Casimir bounds for Fe₁₀ as a pair of 5-rings joined by one bond

Sites 1, 2, 5, 6, 7, 10 are Fe²⁺ (s = 2); sites 3, 4, 8, 9 are Fe³⁺ (s = 5/2). H = Σ J Sᵢ·Sⱼ over 11 bonds (model values, cm⁻¹):
J = 40 on 3–4, 8–9
J = 6 on 1–6, 2–3, 4–5, 7–8, 9–10
J = 2 on 1–2, 1–5, 6–7, 6–10
Bound E₀, the lowest of its 2.0×10⁷ energies, by splitting H into solvable pieces.

Bounds are rounded outwards (lower ones down, upper ones up). Gaps, the slack and its shares come from the printed numbers.

If H is a sum of pieces, E₀ is at least the sum of their lowest eigenvalues. S(A) sums the spins on the sites A, so S(A)² = Σ s(s+1) + 2Σ Sᵢ·Sⱼ. Two such spins of sizes a and b, coupled to c (written a ⊗ b → c), have S(A)·S(B) = [c(c+1) − a(a+1) − b(b+1)]/2. Images are under the 8 symmetries generated by (7 10)(8 9), (2 5)(3 4) and (1 6)(2 7)(3 8)(4 9)(5 10).

Minimizing each bond, E₀ ≥ −4×2×2×(2 + 1) − 6×2×(2 + 1) − 4×6×2×(5/2 + 1) − 2×40×(5/2)×(5/2 + 1) = −952. That would need S₁·S(2,5,6) = −3×6 = −18, below its minimum −14.

A star is a site with some of its neighbours. A linear program shares the couplings among stars:
  S₁·S(2,5,6) ≥ −2×(6 + 1) = −14; likewise S₆·S(1,7,10)
  S₁·S(2,6) ≥ −2×(4 + 1) = −10; likewise S₁·S(5,6), S₆·S(1,7) and S₆·S(1,10)
  6 S₃·S(2,4) ≥ −6×(5/2)×(9/2 + 1) = −82.5; likewise S₄·S(3,5), S₈·S(7,9) and S₉·S(8,10)
  28 S₃·S₄ ≥ −28×(5/2)×(5/2 + 1) = −245; likewise S₈·S₉
Pairs in several pieces get their full J: 2×1 = 2 on 1–2; 6×1 = 6 on 1–6; 28 + 2×6 = 40 on 3–4 (and pairs equivalent by symmetry). So E₀ ≥ −2×14 − 4×10 − 4×82.5 − 2×245 = −888.

S(A)², S(B)² and S(A)·S(B) commute, so mixed pieces are solvable too, bonded or not:
  S₁·S(2,5,6) + 0.2 S(2,5,6)² is least at 2 ⊗ 5 → 3: (−12) + 0.2×30 = −6 [2 images]
  −0.8 S₃·S(1,5,6) + 0.5 S(1,5,6)² is least at 5/2 ⊗ 2 → 9/2: −0.8×5 + 0.5×6 = −1 [4 images]
  0.8 S₁·S(3,4) + 14.16 S(3,4)² is least at 2 ⊗ 0 → 2: 0.8×0 + 14.16×0 = 0 [2 images]
  −0.2 S₂·S(4,5) + 0.08 S(4,5)² is least at 2 ⊗ 5/2 → 9/2: −0.2×5 + 0.08×8.75 = −0.3 [4 images]
  −1.4 S₂·S(4,6) + 0.4 S(4,6)² is least at 2 ⊗ 7/2 → 11/2: −1.4×7 + 0.4×15.75 = −3.5 [4 images]
  5.84 S₃·S(2,4) + 1.2 S(2,4)² is least at 5/2 ⊗ 9/2 → 2: 5.84×(−13.75) + 1.2×24.75 = −50.6 [4 images]
Pairs in several pieces get their full J: 2×1 = 2 on 1–2; 0.8 − 0.8 = 0 on 1–3, 1–8; 6×1 = 6 on 1–6; 1 + 0.4 − 1.4 = 0 on 1–7; 5.84 + 0.16 = 6 on 2–3; 2.4 − 0.2 − 0.8 − 1.4 = 0 on 2–4; 0.4 − 2×0.2 = 0 on 2–5; 28.32 + 2×5.84 = 40 on 3–4 (and pairs equivalent by symmetry). Subtract the squares' s(s+1) terms, 13.92×6 + 63.36×8.75 = 637.92. So E₀ ≥ −2×6 − 4×1 − 4×0.3 − 4×3.5 − 4×50.6 − 637.92 = −871.52.

Any state's mean energy bounds E₀ from above. A collinear state with 2, 4, 6, 7, 9 down frustrates 1–5, 6–7 and gives −2×250 − 4×30 − 24 − 2×8 + 2×8 = −644. In a coupled state Sᵢ acts as gᵢS(A) (projection theorem), with g = 1 at first. Joining A to B adds the energy K times the product S(A)·S(B), where K = Σ J gᵢgⱼ over the bonds between them:
  Align S(2,4) to 9/2: g = 4/9 for s = 2 and 5/9 for s = 5/2.
  Align S(3,5) to 9/2: g = 4/9 for s = 2 and 5/9 for s = 5/2.
  Align S(7,9) to 9/2: g = 4/9 for s = 2 and 5/9 for s = 5/2.
  Align S(8,10) to 9/2: g = 4/9 for s = 2 and 5/9 for s = 5/2.
  S₁ with S₆, 2 ⊗ 2 → 0: product (0 − 6 − 6)/2 = −6, K = 6, energy −36.
  S(7,9) with S(8,10), 9/2 ⊗ 9/2 → 0: product (0 − 24.75 − 24.75)/2 = −24.75, K = 2×6×(4/9)×(5/9) + 40×(5/9)×(5/9) = 1240/81, energy −3410/9.
  S(2,4) with S(3,5), 9/2 ⊗ 9/2 → 0: product (0 − 24.75 − 24.75)/2 = −24.75, K = 2×6×(4/9)×(5/9) + 40×(5/9)×(5/9) = 1240/81, energy −3410/9.
So E₀ ≤ −36 − 2×3410/9 = −7144/9, with S = 0.

method | certified E₀ | relative gap to −818.67
11 bonds | ≥ −952.00 | 16%
+ 16 stars | ≥ −888.00 | 8.5%
20 pieces as above | ≥ −871.52 | 6.5%
SDP, ⟨O†O⟩ ≥ 0 for O linear in the spins (12 moments, <0.1 s) | ≥ −916.79 | 12%
SDP, O quadratic (197 moments, 0.1 s) | ≥ −821.04 | 0.29%
collinear | ≤ −644.00 | 21%
coupled | ≤ −793.77 | 3.0%
matrix-product state (19 multiplets kept, S = 0, 0.9 s) | ≤ −818.67 | 0

Uncertified ⟨Sᵢ·Sⱼ⟩, averaged over images, in the matrix-product state (coupled state in brackets): −1.31 (0.00) on 1–2, −5.48 (−6.00) on 1–6, −4.69 (−6.11) on 2–3, −8.29 (−7.64) on 3–4. The last split's slack, −818.67 + 871.52 = 52.85, divides among its pieces by how far their means in that state (from unrounded correlations) exceed their minima:
piece | mean | minimum | share with images
0.8 S₁·S(3,4) + 14.16 S(3,4)² | 13.3 | 0 | 50%
5.84 S₃·S(2,4) + 1.2 S(2,4)² | −48.0 | −50.6 | 20%
−1.4 S₂·S(4,6) + 0.4 S(4,6)² | −1.47 | −3.5 | 15%
−0.8 S₃·S(1,5,6) + 0.5 S(1,5,6)² | −0.10 | −1 | 7%
−0.2 S₂·S(4,5) + 0.08 S(4,5)² | 0.48 | −0.3 | 6%
S₁·S(2,5,6) + 0.2 S(2,5,6)² | −5.45 | −6 | 2%